Three lower bounds compared for a linear rotor in an axial field

(a) A linear rotor has H = L² + V with V = −cos²θ + 4 cos⁴θ, in units of its rotational constant. E₀ is its lowest energy. Bound E₀ by a solvable potential, by a factorization and by Temple's inequality.
(b) As in (a), with V = −2 cos²θ + 4 cos⁴θ.

Bounds are rounded outwards (lower ones down, upper ones up), and energy variances are rounded up. Gaps, percentages and ratios of misses come from the rounded numbers as printed.

(a) The ground state has no node, so work among functions of θ alone. Here ∇²ψ = ψ″ + ψ′ cot θ, with weight sin θ. With c = cos θ ∈ [−1, 1], V = 4c⁴ − c².

Without V, level n is n(n + 1). Since
  V + 1/16 = 4c⁴ − c² + 1/16 = 4(c² − 1/8)² ≥ 0
min–max gives E₀ ≥ −1/16.

For real W(θ), integrating ‖ψ′ + Wψ‖² by parts gives H = A†A + U, with A = d/dθ + W and U = V + div W − W², where div W = W′ + W cot θ. As A†A ≥ 0, E₀ ≥ inf U, and a number lies under U if the difference can be written with no negative term. With W = (bc³ + ac) sin θ, U = b²c⁸ + (2ab − b²)c⁶ + (a² − 2ab + 5b + 4)c⁴ + (−a² + 3a − 3b − 1)c² − a, and inf U is largest near a = −0.368 and b = −0.803. For W = (−5c³/6 − 11c/30) sin θ,
  div W = −25c⁴/6 + 7c²/5 + 11/30 and W² = −25c⁸/36 + c⁶/12 + 143c⁴/300 + 121c²/900
  U = 25c⁸/36 − c⁶/12 − 193c⁴/300 + 239c²/900 + 11/30
  U − 137/375 = (c² − 3/5)²(25c⁴/36 + 3c²/4 + 1/270) + 2c⁴/675 ≥ 0
so E₀ ≥ 137/375 > 0.3653.

Let E₁ be the next level in this sector. Without V, level n is n(n + 1). Since
  V + 1/16 = 4c⁴ − c² + 1/16 = 4(c² − 1/8)² ≥ 0
min–max gives E₁ ≥ 2 − 1/16 = 31/16 > 15/8. If E₁ ≥ ρ, then (H − E₀)(H − ρ) ≥ 0, so a state of mean energy η < ρ and variance σ² gives Temple's bounds η − σ²/(ρ − η) ≤ E₀ ≤ η.

For ψ = 1 − 2c²/5, Hψ = −8c⁶/5 + 22c⁴/5 − 17c²/5 + 4/5. Averaging over the normalized measure, ⟨cⁿ⁺²⟩/⟨cⁿ⟩ = (n + 1)/(n + 3) and odd moments vanish, so ⟨c²⟩ = 1/3, ⟨c⁴⟩ = 1/5, ⟨c⁶⟩ = 1/7, ⟨c⁸⟩ = 1/9, ⟨c¹⁰⟩ = 1/11 and ⟨c¹²⟩ = 1/13. Then
  ‖ψ‖² = ⟨4c⁴/25 − 4c²/5 + 1⟩ = 4/125 − 4/15 + 1 = 287/375
  (ψ, Hψ) = ⟨16c⁸/25 − 84c⁶/25 + 144c⁴/25 − 93c²/25 + 4/5⟩ = 16/225 − 12/25 + 144/125 − 31/25 + 4/5 = 341/1125
  ‖Hψ‖² = ⟨64c¹²/25 − 352c¹⁰/25 + 756c⁸/25 − 812c⁶/25 + 93c⁴/5 − 136c²/25 + 16/25⟩ = 64/325 − 32/25 + 84/25 − 116/25 + 93/25 − 136/75 + 16/25 = 179/975
so η = (341/1125)/(287/375) = 341/861 and σ² = (179/975)/(287/375) − (341/861)² < 0.0831. Thus E₀ ≥ 341/861 − 0.0831/(15/8 − 341/861) > 0.3398.

So 0.3653 ≤ E₀ ≤ 0.3961, a gap of 6.8% of the zero-point energy (0.450). Numerically (uncertified) E₀ ≈ 0.38722. On the same scale the lower bounds −0.0625, 0.3653 and 0.3398 miss it by 100%, 4.9% and 11%, and the upper by 2.0%. Here the factorization comes 0.04742/0.02192 ≈ 2.2 times closer than Temple's inequality.

(b) With c = cos θ ∈ [−1, 1], V = 4c⁴ − 2c².

Without V, level n is n(n + 1). Since
  V + 1/4 = 4c⁴ − 2c² + 1/4 = 4(c² − 1/4)² ≥ 0
min–max gives E₀ ≥ −1/4.

With W = (bc³ + ac) sin θ, U = b²c⁸ + (2ab − b²)c⁶ + (a² − 2ab + 5b + 4)c⁴ + (−a² + 3a − 3b − 2)c² − a, and inf U is largest near a = −0.0911 and b = −0.781. For W = (−39c³/50 − 9c/100) sin θ,
  div W = −39c⁴/10 + 207c²/100 + 9/100 and W² = −1521c⁸/2500 + 117c⁶/250 + 1323c⁴/10000 + 81c²/10000
  U = 1521c⁸/2500 − 117c⁶/250 − 323c⁴/10000 + 619c²/10000 + 9/100
  U − 9/100 = c²(c² − 1/2)²(1521c²/2500 + 1187/30000) + (121/1200)c²(c² − 79/110)² ≥ 0
so E₀ ≥ 9/100 = 0.09.

Without V, level n is n(n + 1). Since
  V + 1/4 = 4c⁴ − 2c² + 1/4 = 4(c² − 1/4)² ≥ 0
min–max gives E₁ ≥ 2 − 1/4 = 7/4.

For ψ = 1 − c²/5, Hψ = −4c⁶/5 + 22c⁴/5 − 16c²/5 + 2/5. Averaging over the normalized measure, ⟨cⁿ⁺²⟩/⟨cⁿ⟩ = (n + 1)/(n + 3) and odd moments vanish, so ⟨c²⟩ = 1/3, ⟨c⁴⟩ = 1/5, ⟨c⁶⟩ = 1/7, ⟨c⁸⟩ = 1/9, ⟨c¹⁰⟩ = 1/11 and ⟨c¹²⟩ = 1/13. Then
  ‖ψ‖² = ⟨c⁴/25 − 2c²/5 + 1⟩ = 1/125 − 2/15 + 1 = 328/375
  (ψ, Hψ) = ⟨4c⁸/25 − 42c⁶/25 + 126c⁴/25 − 82c²/25 + 2/5⟩ = 4/225 − 6/25 + 126/125 − 82/75 + 2/5 = 104/1125
  ‖Hψ‖² = ⟨16c¹²/25 − 176c¹⁰/25 + 612c⁸/25 − 144c⁶/5 + 344c⁴/25 − 64c²/25 + 4/25⟩ = 16/325 − 16/25 + 68/25 − 144/35 + 344/125 − 64/75 + 4/25 = 2512/34125
so η = (104/1125)/(328/375) = 13/123 and σ² = (2512/34125)/(328/375) − (13/123)² < 0.073. Thus E₀ ≥ 13/123 − 0.073/(7/4 − 13/123) > 0.0612.

So 0.0900 ≤ E₀ ≤ 0.1057, a gap of 4.5% of the zero-point energy (0.352). Numerically (uncertified) E₀ ≈ 0.10212. On the same scale the lower bounds −0.2500, 0.0900 and 0.0612 miss it by 100%, 3.4% and 12%, and the upper by 1.0%. Here the factorization comes 0.04092/0.01212 ≈ 3.4 times closer than Temple's inequality.